Density inequalities against level counting for Cm

In atomic units and in the continuum, 96 electrons around a fixed charge 96 have H = Σ (pᵢ²/2 − 96/rᵢ) + Σ 1/rᵢⱼ, with 4560 pairs. Bound the lowest energy E.

Final and intermediate bounds are rounded outwards (lower ones down, upper ones up) unless marked ≈, with the constant K rounded down. Gaps come from the printed bounds.

1. No repulsion. The kinetic energy at density ρ is at least K∫ρ^(5/3) (Lieb–Thirring), with K = 2.23 (Frank, Hundertmark, Jex and Nam), and Kρ^(5/3) − Wρ ≥ −cW₊^(5/2) with c = 0.4(0.6/K)^(3/2). Here c ≤ 0.0559. Write 96/r = W + 96/0.44, so that W > 0 only for r < 0.44 and ∫W₊^(5/2) = (5π²/4)·96^(5/2)·√0.44 ≤ 739000. Then E ≥ −0.0559·739000 − 96·96/0.44 ≥ −62260.

2. Screening. By Lieb and Oxford, Σ 1/rᵢⱼ averages at least the Hartree energy D less 1.68∫ρ^(4/3). Since 1.68ρ^(4/3) ≤ 0.06ρ^(5/3) + 0.84²ρ/0.06, that costs 0.84²·96/0.06 ≤ 1129 and leaves K = 2.17, with c ≤ 0.0582. By convexity D ≥ ∫ρu/r − ½∫u′²dr for any u(r) with u(0) = 0.
Take u = 96 − 96(1 − x)² for x = r/0.4 below 1, and u = 96 beyond. Then (96 − u)/r = W, with W = 96(1 − x)²/r inside and W = 0 outside.
½∫u′²dr = (96²·4/3)/0.8 = 15360 and ∫W₊^(5/2) = 4π·(512/693)·96^(5/2)·√0.4 ≤ 530300, so
E ≥ −0.0582·530300 − 15360 − 1129 ≥ −47360.
With u = 96 − 96e^(−6.4r) the potential left over has rW = 96e^(−6.4r).
½∫u′²dr = 96²·6.4/4 ≤ 14750 and ∫W₊^(5/2) = 4π·96^(5/2)·√(π/16) ≤ 502900, so
E ≥ −0.0582·502900 − 14750 − 1129 ≥ −45150.

3. Counting levels instead. Without repulsion the electrons fill the shells −4608/n² as 2, 8, 18, 32, 36, and E ≥ −4608·(2 + 8/4 + 18/9 + 32/16 + 36/25) ≥ −43500.

4. A trial state. For this bound, take the filling 1s² 2p⁶ 2s² 3d¹⁰ 3s² 3p⁶ 4f¹⁴ 4s² 4p⁶ 4d¹⁰ 5g¹⁸ 5s² 5p⁶ 5d¹⁰, which needn't be the atom's own. Average over determinants and drop exchange. By Newton's theorem each pair repels by at most ⟨1/r⟩ of its later member, so each subshell sees a point charge Z* and can be hydrogenic. Within a nodeless one there is a further factor 1 − C(4n, 2n)/16ⁿ, at most 5/8 for 1s, 0.73 for 2p, 0.78 for 3d, 0.81 for 4f and 0.83 for 5g. Some combination of hydrogenic 3d, 4d and 5d is orthogonal to the 3d and 4d already chosen, and serves as 5d with energy at most −Z*²/50; likewise for 2s, 3s, 3p, 4s, 4p, 4d, 5s and 5p.
1s²: Z* = 96 − 5/16 = 95.6875, energy −2·95.6875²/2 ≤ −9156
2p⁶: Z* = 96 − 2 − 2.5·0.73 = 92.175, energy −6·92.175²/8 ≤ −6372
2s²: Z* = 96 − 8 − 0.5 = 87.5, energy −2·87.5²/8 ≤ −1914
3d¹⁰: Z* = 96 − 10 − 4.5·0.78 = 82.49, energy −10·82.49²/18 ≤ −3780
3s²: Z* = 96 − 20 − 0.5 = 75.5, energy −2·75.5²/18 ≤ −633
3p⁶: Z* = 96 − 22 − 2.5 = 71.5, energy −6·71.5²/18 ≤ −1704
4f¹⁴: Z* = 96 − 28 − 6.5·0.81 = 62.735, energy −14·62.735²/32 ≤ −1721
4s²: Z* = 96 − 42 − 0.5 = 53.5, energy −2·53.5²/32 ≤ −178
4p⁶: Z* = 96 − 44 − 2.5 = 49.5, energy −6·49.5²/32 ≤ −459
4d¹⁰: Z* = 96 − 50 − 4.5 = 41.5, energy −10·41.5²/32 ≤ −538
5g¹⁸: Z* = 96 − 60 − 8.5·0.83 = 28.945, energy −18·28.945²/50 ≤ −301
5s²: Z* = 96 − 78 − 0.5 = 17.5, energy −2·17.5²/50 ≤ −12
5p⁶: Z* = 96 − 80 − 2.5 = 13.5, energy −6·13.5²/50 ≤ −21
5d¹⁰: Z* = 96 − 86 − 4.5 = 5.5, energy −10·5.5²/50 ≤ −6.0
The sum is −26795, and rounding up, E ≤ −26790.

Result: −43500 ≤ E ≤ −26790. Relative to the trial state's total binding, 26790, the gaps are 132% (Lieb–Thirring), 76.8% (quadratic screening), 68.5% (exponential screening) and 62.4% (bare shells). A numerical mean field gives −28390 (uncertified), 15110 above the lower bound and 1600 below the upper. Steps 1 and 3 bound the same operator, and step 1 is 18760 lower. With its radius retuned it scales as 1/K, so the semiclassical K = 2.871 would give −62260·2.23/2.871 ≈ −48400. Screening wins back 17110, which is less than that loss of 18760.

Second case. Density inequalities against level counting for Cf²⁺. 96 electrons around a fixed charge 98 have H = Σ (pᵢ²/2 − 98/rᵢ) + Σ 1/rᵢⱼ, with 4560 pairs.

1. No repulsion. Here c ≤ 0.0559. Write 98/r = W + 98/0.44, so that W > 0 only for r < 0.44 and ∫W₊^(5/2) = (5π²/4)·98^(5/2)·√0.44 ≤ 778100. Then E ≥ −0.0559·778100 − 96·98/0.44 ≥ −64880.

2. Screening. By Lieb and Oxford, Σ 1/rᵢⱼ averages at least the Hartree energy D less 1.68∫ρ^(4/3). Since 1.68ρ^(4/3) ≤ 0.06ρ^(5/3) + 0.84²ρ/0.06, that costs 0.84²·96/0.06 ≤ 1129 and leaves K = 2.17, with c ≤ 0.0582. By convexity D ≥ ∫ρu/r − ½∫u′²dr for any u(r) with u(0) = 0.
Take u = 98 − 2x − 98(1 − x)² for x = r/0.4 below 1, and u = 96 beyond. Then (98 − u)/r = W + 2/0.4, with W = 98(1 − x)²/r inside and W ≤ 0 outside.
½∫u′²dr = (98²·4/3 − 2·2·98 + 2²)/0.8 ≤ 15530 and ∫W₊^(5/2) = 4π·(512/693)·98^(5/2)·√0.4 ≤ 558300, so
E ≥ −0.0582·558300 − 15530 − 96·2/0.4 − 1129 ≥ −49640.
Take u = 98 − 2x − 98(1 − x)⁴ for x = r/0.7 below 1, and u = 96 beyond. Then (98 − u)/r = W + 2/0.7, with W = 98(1 − x)⁴/r inside and W ≤ 0 outside.
½∫u′²dr = (98²·16/7 − 2·2·98 + 2²)/1.4 ≤ 15410 and ∫W₊^(5/2) = 4π·(524288/969969)·98^(5/2)·√0.7 ≤ 540400, so
E ≥ −0.0582·540400 − 15410 − 96·2/0.7 − 1129 ≥ −48270.

3. Counting levels instead. Without repulsion the electrons fill the shells −4802/n² as 2, 8, 18, 32, 36, and E ≥ −4802·(2 + 8/4 + 18/9 + 32/16 + 36/25) ≥ −45340.

4. A trial state.
1s²: Z* = 98 − 5/16 = 97.6875, energy −2·97.6875²/2 ≤ −9542
2p⁶: Z* = 98 − 2 − 2.5·0.73 = 94.175, energy −6·94.175²/8 ≤ −6651
2s²: Z* = 98 − 8 − 0.5 = 89.5, energy −2·89.5²/8 ≤ −2002
3d¹⁰: Z* = 98 − 10 − 4.5·0.78 = 84.49, energy −10·84.49²/18 ≤ −3965
3s²: Z* = 98 − 20 − 0.5 = 77.5, energy −2·77.5²/18 ≤ −667
3p⁶: Z* = 98 − 22 − 2.5 = 73.5, energy −6·73.5²/18 ≤ −1800
4f¹⁴: Z* = 98 − 28 − 6.5·0.81 = 64.735, energy −14·64.735²/32 ≤ −1833
4s²: Z* = 98 − 42 − 0.5 = 55.5, energy −2·55.5²/32 ≤ −192
4p⁶: Z* = 98 − 44 − 2.5 = 51.5, energy −6·51.5²/32 ≤ −497
4d¹⁰: Z* = 98 − 50 − 4.5 = 43.5, energy −10·43.5²/32 ≤ −591
5g¹⁸: Z* = 98 − 60 − 8.5·0.83 = 30.945, energy −18·30.945²/50 ≤ −344
5s²: Z* = 98 − 78 − 0.5 = 19.5, energy −2·19.5²/50 ≤ −15
5p⁶: Z* = 98 − 80 − 2.5 = 15.5, energy −6·15.5²/50 ≤ −28
5d¹⁰: Z* = 98 − 86 − 4.5 = 7.5, energy −10·7.5²/50 ≤ −11
The sum is −28138, and rounding up, E ≤ −28130.

Result: −45340 ≤ E ≤ −28130. Relative to the trial state's total binding, 28130, the gaps are 131% (Lieb–Thirring), 76.5% (quadratic screening), 71.6% (quartic screening) and 61.2% (bare shells). A numerical mean field gives −29820 (uncertified). Steps 1 and 3 bound the same operator, and step 1 is 19540 lower. With its radius retuned it scales as 1/K, so the semiclassical K = 2.871 would give −64880·2.23/2.871 ≈ −50400. Screening wins back 16610, which is less than that loss of 19540.